24 + 6 unequal charges on the sphere S² with the Yukawa repulsion exp(−2r)/r

30 classical particles lie on the unit sphere in ℝ³: 24 of kind A with charge q = 1 and 6 of kind B with charge q = 3. A pair at chord distance r has the energy qq′ times exp(−2r)/r. Enclose the lowest total energy E₀.

Bounds are rounded outwards (lower ones down, upper ones up). Unless stated otherwise, gaps come from the printed bounds, and shares of the gap are rounded so that they add up.

Write exp(−2r)/r as f(t), with t = x·y = 1 − r²/2. The zonal polynomials of S² are P₁ = t, P₂ = (3t² − 1)/2, P₃ = (5t³ − 3t)/2, P₄ = (35t⁴ − 30t² + 3)/8, … By the addition theorem, Σ_ij z_i z_j P_k(t_ij) ≥ 0 for any weights z.

First take z = q. Then any h = Σ c_k P_k ≤ f with c₁, c₂, … ≥ 0 gives E₀ ≥ [1764c₀ − 78h(1)]/2, as Σq = 42 and Σq² = 78. That is the Delsarte–Yudin problem for M = 294/13 ≈ 22.615 equal particles. If their low multipoles vanished, a particle's partners would have Σ t^j = M⟨t^j⟩ − 1, with the uniform average ⟨t^j⟩, that is −1, 6.5385, −1, 3.5231, −1, 2.2308, … The best h of degree m touches f at the nodes t of their Gauss or Radau rule, with weights w, and proves 39 Σ w f. The table skips some m, and uses the unrounded t and w.
m | t (w) | f(t) | lower bound
1 | −0.046 (21.62) | 0.03830 | 32.2
2 | −1 (5.37), 0.269 (16.25) | 0.009158, 0.07361 | 48.5
3 | −0.602 (10.66), 0.494 (10.95) | 0.01558, 0.1331 | 63.3
4 | −1 (2.34), −0.337 (10.84), 0.593 (8.43) | 0.009158, 0.02322, 0.1823 | 70.6
5 | −0.795 (5.73), −0.084 (9.3), 0.659 (6.58) | 0.01194, 0.03572, 0.2318 | 75.13
7 | −0.903 (2.81), −0.503 (6.05), 0.108 (7.28), 0.694 (5.47) | 0.01036, 0.01799, 0.05173, 0.2673 | 77.10

A single h touches f at the same t for all pairs, whatever their charges. Instead give pairs of the kinds a and b their own h_ab = c_ab + Σ G_k[a, b] P_k ≤ f. If the matrices G_k are positive semidefinite, each multipole term T_k = ½ Σ_ij q_i q_j G_k[a_i, a_j] P_k(t_ij) is nonnegative, and E is a constant plus Σ_pairs qq′(f − h_ab) + Σ T_k. A certificate of degree 4, checked in interval arithmetic, is
h_AA = 0.11245 + 0.2366 P₁ + 0.2129 P₂ + 0.1463 P₃ + 0.0667 P₄
h_AB = 0.10785 + 0.2074 P₁ + 0.1742 P₂ + 0.1036 P₃ + 0.0381 P₄
h_BB = 0.10065 + 0.1819 P₁ + 0.1426 P₂ + 0.074 P₃ + 0.0218 P₄
The G_k pass an exact positivity test, with determinants 2.3×10⁻⁵, 1.4×10⁻⁵, 9.3×10⁻⁵, 2.5×10⁻⁶. The constant is qq′c_ab for each pair, less ½q² Σ_k G_k[a, a] for each particle:
E₀ ≥ 276 × 0.11245 + 432 × 0.10785 + 135 × 0.10065 − 12 × 0.6625 − 27 × 0.4203 = 71.91705.

Semidefinite programs give the best certificates. The middle columns are the dual optimum's nearest shell with at least 0.05 partners, as t (partners), and are uncertified.
degree | A around A | A around B | B around B | lower bound | seconds
1 | −0.006 (23) | −0.054 (24) | −0.103 (5) | 32.3 | 0.07
2 | 0.323 (17.87) | 0.257 (17.14) | 0.187 (4.14) | 48.8 | 0.1
4 | 0.666 (9.67) | 0.573 (7.99) | 0.469 (2.79) | 71.94 | 0.2
6 | 0.781 (5.83) | 0.657 (5.98) | 0.516 (2.21) | 79.76 | 0.2
9 | 0.816 (3.6) | 0.697 (7.12) | 0.534 (0.31) | 81.856 | 0.4
15 | 0.817 (3.43) | 0.702 (7.18) | 0.078 (3.29) | 81.974 | 0.8
24 | 0.817 (3.41) | 0.702 (7.19) | 0.062 (3.4) | 81.977 | 1.8

The best of 800 numerical descents (point group C2) has its nearest pairs in these ranges (up to four in a row).
pairs | t (partners) | energy of all such pairs
A around A | 0.85 to 0.73 (3.75), 0.6 to 0.25 (4.92), 0.15 to −0.29 (5.75), −0.39 to −1 (8.58) | 33.30142
A around B | 0.73 to 0.65 (6), 0.34 to 0.15 (5.67), 0.01 (0.33), −0.1 to −0.39 (6.33) | 41.50606
B around B | 0.55 (1), 0.1 to 0.04 (1.67), −0.5 (0.67), −0.62 (0.33) | 7.37454
So 81.977 ≤ E₀ ≤ 82.183. Relative to the upper bound, the gap is 6.2% with a single h of degree 7, and with matrices 61% at degree 1, 41% at 2, 12% at 4, 2.9% at 6, 0.40% at 9, 0.25% at 15 and 0.25% at 24.

From unrounded values, the last gap comes from f − h on AA pairs (30%), f − h on BB pairs (15%), f − h on AB pairs (10%), T₁₀ (8%) and other terms, each no larger (37% in all). In the degree-24 certificate, the top eigenvectors of G₁, G₂, …, times the charges, weight a B 2.43, 2.2, 1.89, 1.52, 1.1, 0.61, 0.05, −0.61 times as much as an A, against the charge ratio 3.